Delsarte–Yudin bounds for 90 pure states on ℂP⁴ with the logarithmic repulsion −ln r

N = 90 pure states of a system with 5 levels act as classical particles. Unit vectors x and y have the distance r = √(1 − |⟨x,y⟩|²). The energy E sums −ln r over all 4005 pairs, and E₀ is its minimum.

Bounds are rounded outwards (lower ones down, upper ones up). Gaps come from the printed bounds, and shares of the gap are rounded so that they add up.

With t = |⟨x,y⟩|², a pair has f(t) = −½ ln(1 − t). The zonal polynomials of ℂP⁴ are P₁ = (5t − 1)/4, P₂ = (21t² − 12t + 1)/10, P₃ = (84t³ − 84t² + 21t − 1)/20, P₄ = (330t⁴ − 480t³ + 216t² − 32t + 1)/35, … By the addition theorem, each structure factor S_k = 1 + (1/45) Σ_pairs P_k(t) is a sum of squares. For h = Σ c_k P_k,
E = 4050 c₀ − 45 h(1) + Σ_pairs (f − h) + 45 Σ_(k≥1) c_k S_k,
so E₀ ≥ 4050 c₀ − 45 h(1) if h ≤ f and c₁, c₂, … ≥ 0.

Where should h touch f? The uniform moments are ⟨t^j⟩ = 1/5, 1/15, 1/35, 1/70, … If S₁ to S_m vanished, a particle's 89 partners would have Σ t^j = 90⟨t^j⟩ − 1 = 17, 5, 11/7, 2/7, … up to j = m. Rule m, the Gauss or Radau quadrature for these sums, puts w partners at each root t of a polynomial. As f's derivatives are nonnegative, its Hermite interpolant there is an h ≤ f. Each has c_k ≥ 0, and proves E₀ ≥ 45 Σ w f. The last column is the rule's own 1 + Σ w P_(m+1)(t), which no real configuration can make negative. All entries are calculated from the unrounded t and w.
m | polynomial | t (w) | f(t) | lower bound | S_(m+1)
1 | 89t − 17 | 0.191 (89) | 0.1060 | 424.4 | −3.7
2 | t(17t − 5) | 0 (31.2), 5/17 (57.8) | 0, 0.1742 | 452.97 | −0.42
3 | 91t² − 32t + 1 | 0.035 (39.71), 0.317 (49.29) | 0.01764, 0.1906 | 454.302 | 2.0
At m = 4, the rule has a root outside (0, 1). Rule 3 has S₅ = 0.82, S₆ = 0.67, S₇ = 1.3, S₈ = 0.90, S₉ = 0.98, and nothing negative up to k = 16, so by duality those degrees add nothing.

For an explicit h of degree 3, round the nodes to 0.05, 0.05, 0.3, 0.3 (doubled where h is tangent). Calculated unrounded and shown to 7 decimals, f's divided differences are
order 0: 0.0256466, 0.0256466, 0.1783375, 0.1783375
order 1: 0.5263158, 0.6107633, 0.7142857
order 2: 0.33779, 0.4140897
order 3: 0.3051985
h = 0.0256466 + 0.5263158(t − 0.05) + 0.33779(t − 0.05)² + 0.3051985(t − 0.05)²(t − 0.3)
= −0.0000536 + 0.5024557t + 0.2157106t² + 0.3051985t³
= 0.1235382 + 0.5790548 P₁ + 0.248052 P₂ + 0.0726663 P₃.
Here f − h = (t − 0.05)²(t − 0.3)² f⁽⁴⁾(ξ)/24 ≥ 0, h(1) = 1.0233113 and E₀ ≥ 454.28.

The best of 392 numerical descents has, numerically, 37 kinds of site, with t from 0 to 0.517. Its verified energy gives 454.302 ≤ E₀ ≤ 454.688. Random positions average 500.63, so the correlation energy (the amount that the upper bound saves) is 45.94. Relative to the correlation energy, the gap is 66% at degree 1, 3.7% at 2 and 0.84% at 3.

Of the remaining gap of 0.386, Σ (f − h) supplies 66.9% (all shares are uncertified, and from unrounded values). Here the trial's pairs are assigned to the relaxed optimum's nearest shell in t:
r | partners, relaxed | partners, trial | share of gap
0.826 | 49.3 | 48.02 | 46.1%
0.983 | 39.7 | 40.98 | 20.8%
The S_k supply 33.1%. Forbidding P_k at degree 3 adds the last column to the relative gap. A 0 means zero within the solvers' tolerance.
k | c_k | relaxed S_k | trial S_k | share of gap | loss
1 | 0.580 | 0 | 3.7×10⁻⁵ | 0.2% | 791%
2 | 0.250 | 0 | 0.00030 | 0.9% | 65%
3 | 0.0735 | 0 | 0.037 | 32.0% | 2.9%

No slack term can exceed the gap, so a ground state has every r ≥ 0.27 (by interval bounds on the last f − h; the trial's least is 0.695) and S₁ ≤ 0.386/(45c₁) ≤ 0.015.